Weighted clusters for the spin-1/2 XXZ model on the stacked honeycomb lattice, J = (1, 1), Δ = 2

Spins 1/2 sit on the infinite stacked honeycomb lattice (identical layers directly above each other). Its 3D cell has two sites (A1, A2), and A2(−1,0,0) is A2 shifted by (−1,0,0) cells. Each cell's five bonds form two symmetry classes:
class 1, J₁ = 1: A1–A2, A1–A2(−1,0,0), A1–A2(0,−1,0) (in a layer, making sheets)
class 2, J₂ = 1: A1–A1(0,0,1), A2–A2(0,0,1) (between layers, making chains)
H = Σ J (SˣᵢSˣⱼ + SʸᵢSʸⱼ + Δ SᶻᵢSᶻⱼ) counts each bond once, with Δ = 2 and ħ = 1. Bound the ground-state energy per site, e.

Bounds are rounded outwards (lower ones down, upper ones up), and a tiny safety margin can shift even round values. Gaps and percentages come from the printed numbers.

Let t₁, t₂ be the means of ⟨SˣSˣ + SʸSʸ⟩ over each class and z₁, z₂ those of ⟨SᶻSᶻ⟩ over each class. Then e = 1.5 t₁ + t₂ + 3z₁ + 2z₂. One bond splits by its total Sᶻ, with levels −1, 0, 0.5. Term by term, e ≥ −(5/2) × 1 = −2.5000.

Any state bounds e from above. These repeat a unit along the given cell vectors, perhaps with commuting or disjoint gates on top, so that interval arithmetic can evaluate them on the infinite lattice.
optimized unit | repeated by | e ≤
four unentangled spins | (1,0,0) (0,1,0) (0,0,2) | −1.25 + 10⁻⁶
four spins with 10 commuting gates exp(−iθSᶻSᶻ), one a bond, in local axes | (1,0,0) (0,1,0) (0,0,2) | −1.3252
one 16-site cluster | (1,0,2) (1,0,−2) (1,−2,0) | −1.2967
one 16-site cluster joined by four 4-site gates | (2,−2,0) (1,1,0) (0,0,2) | −1.3237

For Anderson's cluster bound, spread one cell's total couplings, 3 for t₁, 2 for t₂, 6 for z₁ and 4 for z₂, over the matching terms in a cluster, to make an operator W. Averaged over its symmetry copies, ⟨W⟩ = 2e in the ground state, so e ≥ λ/2 for its lowest eigenvalue λ. The weights can be tuned, and other terms added with weights that cancel over equivalent places, since neither changes that average. These are six of 42 clusters tried with tuned weights, each the best trade-off of bound and simplicity in its size range, except V, picked as a weaker contrast:
I, A1 with four of its five neighbours: A1, A2(−1,0,0), A2(0,−1,0), A1(0,0,1), A1(0,0,−1)
II, A1 with its five neighbours: A1, A1(0,0,1), A1(0,0,−1), A2, A2(−1,0,0), A2(0,−1,0)
III, a class-2 bond with seven of its eight neighbours: A1, A1(0,0,1), A2, A2(0,0,1), A2(−1,0,0), A2(0,−1,0), A2(−1,0,1), A2(0,−1,1), A1(0,0,−1)
IV, a class-2 bond with its eight neighbours: A1, A1(0,0,1), A1(0,0,−1), A1(0,0,2), A2, A2(−1,0,0), A2(0,−1,0), A2(0,0,1), A2(−1,0,1), A2(0,−1,1)
V, A1 with its five neighbours and six further sites: A1, A1(0,0,1), A1(0,0,−1), A2, A2(−1,0,0), A2(0,−1,0), A2(0,0,1), A2(0,0,−1), A2(−1,0,1), A2(−1,0,−1), A2(0,−1,1), A2(0,−1,−1)
VI, A1 with its five neighbours and eight further sites: A1, A1(0,0,1), A1(0,0,−1), A1(0,0,2), A1(0,0,−2), A2, A2(−1,0,0), A2(0,−1,0), A2(0,0,1), A2(0,0,−1), A2(−1,0,1), A2(−1,0,−1), A2(0,−1,1), A2(0,−1,−1)

The table has certified lower bounds on e, with the number of free weights in brackets. The gap is from a row's best bound to the best trial state's energy, relative to that energy's magnitude, 1.3252.
cluster | sites | bonds by class | equal weights | tuned weights | added pair terms | added four-site terms | gap | seconds
I | 5 | 2+2 | −1.4510 | none free | none free | none free | 9.5% | <0.1
II | 6 | 3+2 | −1.3957 | none free | none free | none free | 5.3% | <0.1
III | 9 | 6+5 | −1.4232 | −1.3547 (6) | −1.3408 (12) | −1.3396 (93) | 1.1% | 0.8
IV | 10 | 6+6 | −1.4049 | −1.3420 (4) | −1.3399 (6) | −1.3395 (24) | 1.1% | 0.7
V | 12 | 9+8 | −1.4031 | −1.3470 (4) | −1.3357 (10) | −1.3339 (104) | 0.66% | 24
VI | 14 | 9+10 | −1.3890 | −1.3346 (6) | −1.3327 (18) | not run | 0.57% | 7
On VI, tuned weights close 85% of the gap from −1.3890 and added pair terms 3.0%.

Number the sites of IV from 1 to 10. Each row's terms share its weight evenly.
for | terms | equal weight | mean in a ground state of that W | tuned weight
t₁ | 1–5, 1–6, 1–7, 2–8, 2–9, 2–10 | 3 | −0.121 | 3
t₂ | 1–2 | 1/3 | −0.059 | 0.4
t₂ | 1–3, 2–4 | 2/3 | −0.098 | 1.2
t₂ | 5–8, 6–9, 7–10 | 1 | −0.180 | 0.4
z₁ | 1–5, 1–6, 1–7, 2–8, 2–9, 2–10 | 6 | −0.214 | 6
z₂ | 1–2 | 2/3 | −0.198 | 5.5
z₂ | 1–3, 2–4 | 4/3 | −0.223 | 0.6
z₂ | 5–8, 6–9, 7–10 | 2 | −0.234 | −2.1
Equal weights let t₂ be −0.180 on 5–8 but −0.059 on the equivalent 1–2. Tuning gives these two terms the weights 0.13 and 0.40, and both means become −0.083 in a mixture of the tuned W's lowest states. For total Sᶻ = 0, 1, 2, 3, 4, W's lowest levels are −2.6841, −2.6347, −2.6023, −2.5419, −2.1621, and no other sector goes below the least of them. With these rounded weights, interval Cholesky factorization proves W ≥ −2.6841, so e ≥ −1.3421. The table's −1.3420 comes from a separate certificate, with the weights tuned to seven decimals.

That optimum still tells apart operators that the lattice makes equivalent. Added terms equalize the set below, the best of up to four tried, using one of the two further free weights.
added terms | mean beforehand | weight
Sᶻ₁Sᶻ₈, Sᶻ₁Sᶻ₉, Sᶻ₁Sᶻ₁₀, Sᶻ₂Sᶻ₅, Sᶻ₂Sᶻ₆, Sᶻ₂Sᶻ₇ | 0.220 | −2.6
Sᶻ₃Sᶻ₅, Sᶻ₃Sᶻ₆, Sᶻ₃Sᶻ₇, Sᶻ₄Sᶻ₈, Sᶻ₄Sᶻ₉, Sᶻ₄Sᶻ₁₀ | 0.224 | 2.6
The eight earlier weights are now 3, 0.9, 0.8, 0.3, 6, 2.9, 3.2, −2.1. With this rounding, W ≥ −2.6800, so e ≥ −1.3400, a gain of 0.0021. The table's −1.3399 comes from a separate certificate, with all six free weights tuned to seven decimals.

The best lower bound is the table's entry for VI with added pair terms, whose certificate isn't printed. So −1.3327 ≤ e ≤ −1.3252, which is 0.0752 to 0.0827 below the unentangled state's −1.25. Quantum Monte Carlo on 864 sites at temperature 1/40 gives an uncertified −1.3277 ± 0.0002, 67% of the way from the lower bound to the upper.
uncertified mean | optimum of cluster VI | best trial state | difference × coefficient in e
t₁ | −0.0719 | −0.0580 | 0.0209
t₂ | −0.0680 | −0.0580 | 0.0100
z₁ | −0.2316 | −0.2360 | −0.0132
z₂ | −0.2310 | −0.2360 | −0.0100
The last column adds up to 0.0077, which differs from cluster VI's gap of 0.0075 owing to rounding.

Retuning cluster IV, without added terms, at other values of Δ gives these bounds, beside its uncertified means:
Δ | e ≥ | t₁ | t₂ | z₁ | z₂
0.5 | −0.7704 | −0.28 | −0.28 | −0.06 | −0.06
1 | −0.8751 | −0.23 | −0.23 | −0.12 | −0.12
1.5 | −1.0748 | −0.14 | −0.13 | −0.20 | −0.20
2.5 | −1.6321 | −0.06 | −0.06 | −0.24 | −0.24
3 | −1.9312 | −0.05 | −0.05 | −0.24 | −0.24
4 | −2.5409 | −0.03 | −0.03 | −0.25 | −0.25
Used as a trial state at another Δ, the original ground state has energy e + (1.5 z₁ + z₂)(Δ − 2), which can't be below that row's bound. Since e ≤ −1.3252, Δ = 3 gives 1.5 z₁ + z₂ ≥ (−1.9312 + 1.3252)/1 ≥ −0.606 and Δ = 1.5 gives 1.5 z₁ + z₂ ≤ (−1.0748 + 1.3252)/(−0.5) ≤ −0.500.